Which solvable potential comes closest to the field of an exponential charge?

In the continuum in three dimensions, H = −½∇² + V(r) in atomic units, with V(r) = −1/r + (1/r + 3)e^(−6r). With n radial nodes, bound the levels (n = 0, ℓ = 0), (n = 1, ℓ = 0), (n = 0, ℓ = 2) and (n = 2, ℓ = 0) by pointwise comparison with solvable potentials. Errors, in brackets, are relative to the binding energy.

Bounds are rounded outwards (lower ones down, upper ones up). Errors and the gap come from the printed numbers.

Let U be V plus the centrifugal term. If U − W ≥ c everywhere, min–max puts each level above c plus W's level, and U − W ≤ c puts it below. Each c is proved in interval arithmetic, for rounded parameters. Only some of the forms tried are listed. On each side the last is the best, leaving aside any that barely improves on a simpler one. Errors are measured from the middle of the node count's interval.

For n = 0, ℓ = 0, U = −1/r + (1/r + 3)e^(−6r), and a validated node count gives −0.4217 < E < −0.4216.
- The Coulomb form, W = ½[s(s − 1)/r² − b/r], has the level ½[−b²/(2n + 2s)²]. With s = 1 and b = 1.9: W = −0.95/r and U − W ≥ −0.0404, tightest at r ≈ 1.0. Adding ½[−(1.9/2)²] ≈ −0.4513 gives E ≥ −0.492 (17%).
- The Pöschl–Teller form, W = ½[α²s(s − 1)/sinh²(αr) − α²b(b + 1) sech²(αr)], has the level ½[−α²(b − s − 2n)²] if b > s + 2n. With α = 1, s = 0.88 and b = 1.31: W = −0.0528/sinh²(r) − 1.51305 sech²(r) and U − W ≥ −0.3938, tightest at r ≈ 0.39 and 1.8. Adding ½[−(1·0.43)²] ≈ −0.0925 gives E ≥ −0.487 (15%).
- From below, the search found no gain from moving s away from 1 in the Coulomb form.
- The oscillator form, W = ½[s(s − 1)/r² + b²r²], has the level ½[b(4n + 2s + 1)]. With s = 1 and b = 0.29: W = 0.04205r² and U − W ≤ −0.6571, tightest at r ≈ 2.3. Adding ½[0.29·3] ≈ 0.4350 gives E ≤ −0.222 (47%).
- Pöschl–Teller, with α = 0.54, s = 1 and b = 2.42: W = −1.20669912 sech²(0.54r) and U − W ≤ 0.0011, tightest at r ≈ 1.4 and ∞. Adding ½[−(0.54·1.42)²] ≈ −0.2940 gives E ≤ −0.292 (31%).
- Kratzer, with s = 1.23 and b = 2.34: W = 0.14145/r² − 1.17/r and U − W ≤ 0.0513, tightest at r ≈ 0.34 and 1.6. Adding ½[−(2.34/2.46)²] ≈ −0.4524 gives E ≤ −0.401 (4.9%).
- From above, the search found no gain from moving s away from 1 in the oscillator form.
The gap is 20%. This is how far the two best curves lie from U:
r | 0.37 | 0.83 | 1.6 | 2.7 | 4.3
probability inside r | 2% | 15% | 50% | 84% | 98%
Pöschl–Teller, below | 0.002 | 0.092 | 0.006 | 0.051 | 0.162
Kratzer, above | 0.006 | 0.023 | 0.00006 | 0.008 | 0.019

For n = 1, ℓ = 0, U = −1/r + (1/r + 3)e^(−6r), and a validated node count gives −0.11481 < E < −0.11480.
- Pöschl–Teller, with α = 0.47, s = 0.74 and b = 2.98: W = −0.02125058/sinh²(0.47r) − 1.30998118 sech²(0.47r) and U − W ≥ −0.1528, tightest at r ≈ 0.44 and 5.2. Adding ½[−(0.47·0.24)²] ≈ −0.0064 gives E ≥ −0.160 (39%).
- Coulomb, with s = 1 and b = 2: W = −1/r and U − W ≥ 0, tightest at r = ∞. Adding ½[−(2/4)²] ≈ −0.1250 gives E ≥ −0.125 (8.9%).
- Oscillator, with s = 1 and b = 0.0236: W = 0.00027848r² and U − W ≤ −0.1234, tightest at r ≈ 12. Adding ½[0.0236·7] ≈ 0.0826 gives E ≤ −0.040 (65%).
- Pöschl–Teller, with α = 0.092, s = 1 and b = 6.49: W = −0.2057179432 sech²(0.092r) and U − W ≤ 0.0002, tightest at r ≈ 8.4 and ∞. Adding ½[−(0.092·3.49)²] ≈ −0.0515 gives E ≤ −0.051 (56%).
- Kratzer, with s = 1.18 and b = 2.07: W = 0.1062/r² − 1.035/r and U − W ≤ 0.00289, tightest at r ≈ 0.25 and 6.1. Adding ½[−(2.07/4.36)²] ≈ −0.11270 gives E ≤ −0.1098 (4.4%).

For n = 0, ℓ = 2, U = −1/r + (1/r + 3)e^(−6r) + 3/r², and a validated node count gives −0.055555148 < E < −0.055555147.
- Pöschl–Teller, with α = 0.11, s = 1.96 and b = 3.51: W = 0.01138368/sinh²(0.11r) − 0.095772105 sech²(0.11r) and U − W ≥ −0.04249, tightest at r ≈ 5.4 and 13. Adding ½[−(0.11·1.55)²] ≈ −0.01454 gives E ≥ −0.0571 (2.8%).
- Coulomb, with s = 3 and b = 2: W = 3/r² − 1/r and U − W ≥ 0, tightest at r = ∞. Adding ½[−(2/6)²] ≈ −0.055555556 gives E ≥ −0.05555556 (0.00074%).
- Oscillator, with s = 3 and b = 0.0229: W = 3/r² + 0.000262205r² and U − W ≤ −0.12096, tightest at r ≈ 12. Adding ½[0.0229·7] ≈ 0.08015 gives E ≤ −0.0408 (27%).
- Pöschl–Teller, with α = 0.078, s = 3 and b = 6.88: W = 0.018252/sinh²(0.078r) − 0.1649202048 sech²(0.078r) and U − W ≤ 0.00009, tightest at r ≈ 10 and ∞. Adding ½[−(0.078·3.88)²] ≈ −0.04580 gives E ≤ −0.0457 (18%).
- Kratzer, with s = 3.05 and b = 2.06: W = 3.12625/r² − 1.03/r and U − W ≤ 0.001783, tightest at r ≈ 8.4. Adding ½[−(2.06/6.1)²] ≈ −0.057022 gives E ≤ −0.05523 (0.59%).

For n = 2, ℓ = 0, U = −1/r + (1/r + 3)e^(−6r), and a validated node count gives −0.05249 < E < −0.05248.
- Coulomb, with s = 1 and b = 2: W = −1/r and U − W ≥ 0, tightest at r = ∞. Adding ½[−(2/6)²] ≈ −0.05556 gives E ≥ −0.0556 (5.9%).
- Oscillator, with s = 1 and b = 0.00591: W = 0.00001746405r² and U − W ≤ −0.04903, tightest at r ≈ 31. Adding ½[0.00591·11] ≈ 0.03251 gives E ≤ −0.0165 (69%).
- Pöschl–Teller, with α = 0.037, s = 1 and b = 10.5: W = −0.082653375 sech²(0.037r) and U − W ≤ 0.00001, tightest at r ≈ 21 and ∞. Adding ½[−(0.037·5.5)²] ≈ −0.020706 gives E ≤ −0.0206 (61%).
- Kratzer, with s = 1.18 and b = 2.04: W = 0.1062/r² − 1.02/r and U − W ≤ 0.00095, tightest at r ≈ 11. Adding ½[−(2.04/6.36)²] ≈ −0.05144 gives E ≤ −0.0504 (4.0%).

By these comparisons, the step from (n = 1, ℓ = 0) up to (n = 0, ℓ = 2) is between 0.054 and 0.070, which proves their order.